¹⁹F in the d5/2–s1/2–d3/2 shell model with a surface delta force, spin 5/2

¹⁹F is modelled as one proton and two neutrons outside an inert ¹⁶O core, in the finite basis of the orbits 0d5/2, 1s1/2 and 0d3/2 at ε = 0, 0.9 and 5.1 MeV. They interact only through the surface delta force −4πA δ(Ω₁₂), with all radial integrals set to 1 and A = 1.5 MeV for pairs of isospin 0 and 1 MeV for isospin 1. Bound E, the lowest of the 32 levels with spin I = 5/2.

Bounds are rounded outwards (lower ones down, upper ones up). Gaps come from the printed numbers, and each set of other percentages is rounded to sum to 100%, counting any unlisted rest.

Diagonal elements of the interaction V, in MeV:
d5/2–d5/2, J = 0…5: −3.00, −2.44, −0.69, −1.37, −0.29, −2.14
d5/2–s1/2, J = 2, 3: −1.20, −3.00 (T = 0) and −1.20, 0 (T = 1)
d5/2–d3/2, J = 1…4: −5.40, −2.14, −1.11, −2.14 (T = 0) and 0, −0.34, 0, −1.14 (T = 1)
s1/2–s1/2, J = 0, 1: −1.00, −1.50
s1/2–d3/2, J = 1, 2: −3.00, −1.80 (T = 0) and 0, −0.80 (T = 1)
d3/2–d3/2, J = 0…3: −2.00, −1.80, −0.40, −1.80
Between J = 0 pairs in d5/2, s1/2, d3/2, V ≈ [−3.00, −1.73, −2.45; −1.73, −1.00, −1.41; −2.45, −1.41, −2.00].

Average over all determinants of protons (d5/2)¹, neutrons (d5/2)². Pair counts times means of the unrounded V, isospin 0 then 1, are (7/6)·(−1.929) + (11/6)·(−0.600) for d5/2–d5/2. With Σε = 0, this centroid, taken without regard to spin, is −3.35.

H is the sum over 3 pairs of V + (ε₁ + ε₂)/2, whose lowest eigenvalues, with their (J, T), are at least −7.358 (1, 0), −4.814 (0, 1), −4.576 (3, 0) and −3.160 (2, 0). So E ≥ 3·(−7.358) ≥ −22.08.

Minimizing ⟨H⟩ over two-body density matrices that obey necessary conditions gives a lower bound. Coupled to good angular momentum, the matrix has 63 entries, with ⟨I²⟩ = 35/4 (which fixes the spin only on average) and ⟨T²⟩ ≥ 3/4. D, Q and G require ⟨O†O⟩ ≥ 0 for O = aa, a†a† and a†a, and T1 and T2 require ⟨O†O + OO†⟩ ≥ 0 for a†a†a† and a†a†a, in blocks labelled by the rank and isospin of O. Where a row's optimum clearly violates a block not yet imposed, one is named.
conditions | blocks, largest size | E ≥ | gap | violated eigenvalue | time
D | 10, 5 | −13.26 | 25% | G(2, 0): −0.074 | 30 ms
DQ | 20, 5 | −13.26 | 25% | G(2, 0): −0.074 | 40 ms
DG | 22, 8 | −12.49 | 15% | T2(1/2, 1/2): −0.039 | 70 ms
DQG | 32, 8 | −12.49 | 15% | T2(1/2, 1/2): −0.039 | 80 ms
+T1 | 45, 22 | −12.49 | 15% | T2(1/2, 1/2): −0.039 | 0.2 s
+T2 | 60, 66 | −12.26 | 12% | – | 0.9 s
From above, diagonalization (79 states, 20 ms) gives −11.30. So −12.26 ≤ E ≤ −11.30 MeV, with the lower bound from the +T2 row, whose own certificate isn't printed. Gaps to that upper bound are shares of 7.95 MeV, the trial state's gain below the centroid.

In the trial state, the DQG certificate's squares make up its gap of 1.19 MeV (G 66%, D 34%). Of its 12 G blocks, these matter most. Listed, from unrounded values, are the lowest eigenvalue at the DQ optimum, the MeV lost if the block is dropped, its squares' value in the trial state, and the main transitions in its leading square.
block | eigenvalue | loss | value | transitions
(2, 0) | −0.07 | 0.13 | 0.41 | 57% d3/2→s1/2, 21% s1/2→d5/2, 12% d5/2→s1/2
(1, 0) | −0.04 | 0.018 | 0.12 | 58% d3/2→d3/2, 28% d3/2→d5/2, 6% s1/2→s1/2
(3, 0) | −0.03 | 0.017 | 0.24 | 60% d3/2→d5/2, 23% d3/2→d3/2, 10% d5/2→d5/2

The orbits' occupations (uncertified), and the number of pairs in the fullest J = 0 isotriplet:
optimum | d5/2 | s1/2 | d3/2 | pairs
DQ | 2.11 | 0.56 | 0.33 | 1.50
DQG | 2.02 | 0.62 | 0.36 | 0.83
+T1 | 2.02 | 0.62 | 0.36 | 0.83
+T2 | 2.05 | 0.60 | 0.35 | 0.86
diagonalization | 2.06 | 0.63 | 0.31 | 0.63

With ⟨H⟩ ≤ −11.3 added, the last rung proves that the lowest state has, on average, 1.37 to 2.66 nucleons in d5/2, 0.13 to 1.26 in s1/2 and 0.05 to 0.89 in d3/2. So d5/2 holds at least 0.34 fewer than the 3 of simple filling.